A sum of squares for the cluster model in a field on an infinite chain of corner-sharing tetrahedra

Each site has a spin ½ with Pauli matrices X, Y, Z, and a string is a product of these. H is the sum of h over all shifts of the site numbers by multiples of 3. Enclose the ground-state energy per cell, e₀, for
  h = −Z₁Z₂Z₃X₄Z₅Z₆Z₇ − Z₁X₂Z₃Z₄ − Z₁Z₂X₃Z₄ − 2Y₁ − 3Y₂ − 2Y₃

Bounds are rounded outwards (lower ones down, upper ones up). Unless stated otherwise, percentages come from the rounded numbers as printed.

Giving each term its own lowest eigenvalue, e₀ ≥ −10. The aim is to write the energy as a constant plus squares A†A, whose means cannot be negative. H is unchanged by shifts. Average the ground state over them, and write ≃ between operators that then have equal means. In A†A, two strings with real coefficients leave a cross term only if they commute, and a relative factor i reverses that. Take
  A₁ = 6 − Z₁X₂Z₃Z₄ − Z₁Z₂X₃Z₄ − 5Y₄
    A₁² = 63 − 12Z₁X₂Z₃Z₄ − 12Z₁Z₂X₃Z₄ − 60Y₄ + 2Y₂Y₃ ≃ 63 − 12Z₁X₂Z₃Z₄ − 12Z₁Z₂X₃Z₄ − 60Y₁ + 2Y₂Y₃
  A₂ = 6 − 2Z₁Z₂Z₃X₄Z₅Z₆Z₇ − 6Y₅ + iY₄X₅Z₆Z₇
    A₂†A₂ = 77 − 24Z₁Z₂Z₃X₄Z₅Z₆Z₇ − 72Y₅ − 12Y₄Z₅Z₆Z₇ ≃ 77 − 24Z₁Z₂Z₃X₄Z₅Z₆Z₇ − 72Y₂ − 12Y₁Z₂Z₃Z₄
  A₃ = 6 − Z₁Z₂Z₃X₄Z₅Z₆Z₇ − 3Y₂ − 3Y₃ − 2iZ₁Z₂Z₃Z₄
    A₃†A₃ = 59 − 12Z₁Z₂Z₃X₄Z₅Z₆Z₇ − 36Y₂ − 36Y₃ + 4Y₄Z₅Z₆Z₇ + 18Y₂Y₃ − 12Z₁X₂Z₃Z₄ − 12Z₁Z₂X₃Z₄ ≃ 59 − 12Z₁Z₂Z₃X₄Z₅Z₆Z₇ − 36Y₂ − 36Y₃ + 4Y₁Z₂Z₃Z₄ + 18Y₂Y₃ − 12Z₁X₂Z₃Z₄ − 12Z₁Z₂X₃Z₄
Let W = 2A₁² + A₂†A₂ + 3A₃†A₃, and compare it with the energy term by term:
operator | coefficient in W | in 60h
Z₁Z₂Z₃X₄Z₅Z₆Z₇ | −24 + 3·(−12) = −60 | −60
Z₁X₂Z₃Z₄ | 2·(−12) + 3·(−12) = −60 | −60
Z₁Z₂X₃Z₄ | 2·(−12) + 3·(−12) = −60 | −60
Y₁ | 2·(−60) = −120 | −120
Y₂ | −72 + 3·(−36) = −180 | −180
Y₃ | 3·(−36) = −108 | −120
Y₂Y₃ | 2·2 + 3·18 = 58 | 0
Y₁Z₂Z₃Z₄ | −12 + 3·4 = 0 | 0
1 | 2·63 + 77 + 3·59 = 380 | 0
So 60h ≃ W − 380 − 12Y₃ − 58Y₂Y₃. As ⟨W⟩ ≥ 0 and no string's mean exceeds 1 in size, e₀ ≥ (−380 − 12 − 58)/60 = −15/2 = −7.5.

For an upper bound, start from the state with Y₁ = Y₂ = Y₃ = 1, repeated every three sites. With c = cos θ and s = sin θ, U = exp(iθG/2) has U†PU = cP + i·sPG if P anticommutes with G. Apply U, with all its repeats, for
  G = Z₁Z₂Z₃Z₄, c₁ = 40/41, s₁ = 9/41
Only products of the fixed strings have nonzero means in the starting state, so ⟨Z₁Z₂Z₃X₄Z₅Z₆Z₇⟩ = 0, ⟨Z₁X₂Z₃Z₄⟩ = ⟨Z₁Z₂X₃Z₄⟩ = s₁ = 9/41, ⟨Y₁⟩ = c₁² = 1600/1681, ⟨Y₂⟩ = ⟨Y₃⟩ = c₁ = 40/41. This gives ⟨h⟩ = −9/41 − 9/41 − 2·(1600/1681) − 3·(40/41) − 2·(40/41) ≤ −7.2207.

Hence −7.5 ≤ e₀ ≤ −7.2207, a gap of 3.9% of the trial energy's depth below the spectrum's mean (at 0). A ring of 12 sites gives −7.257 (uncertified). Of the unrounded lower bound's slack in that ring, in shares rounded to add up, the squares in turn hold 41%, 35%, 21%, and the leftover terms 3%.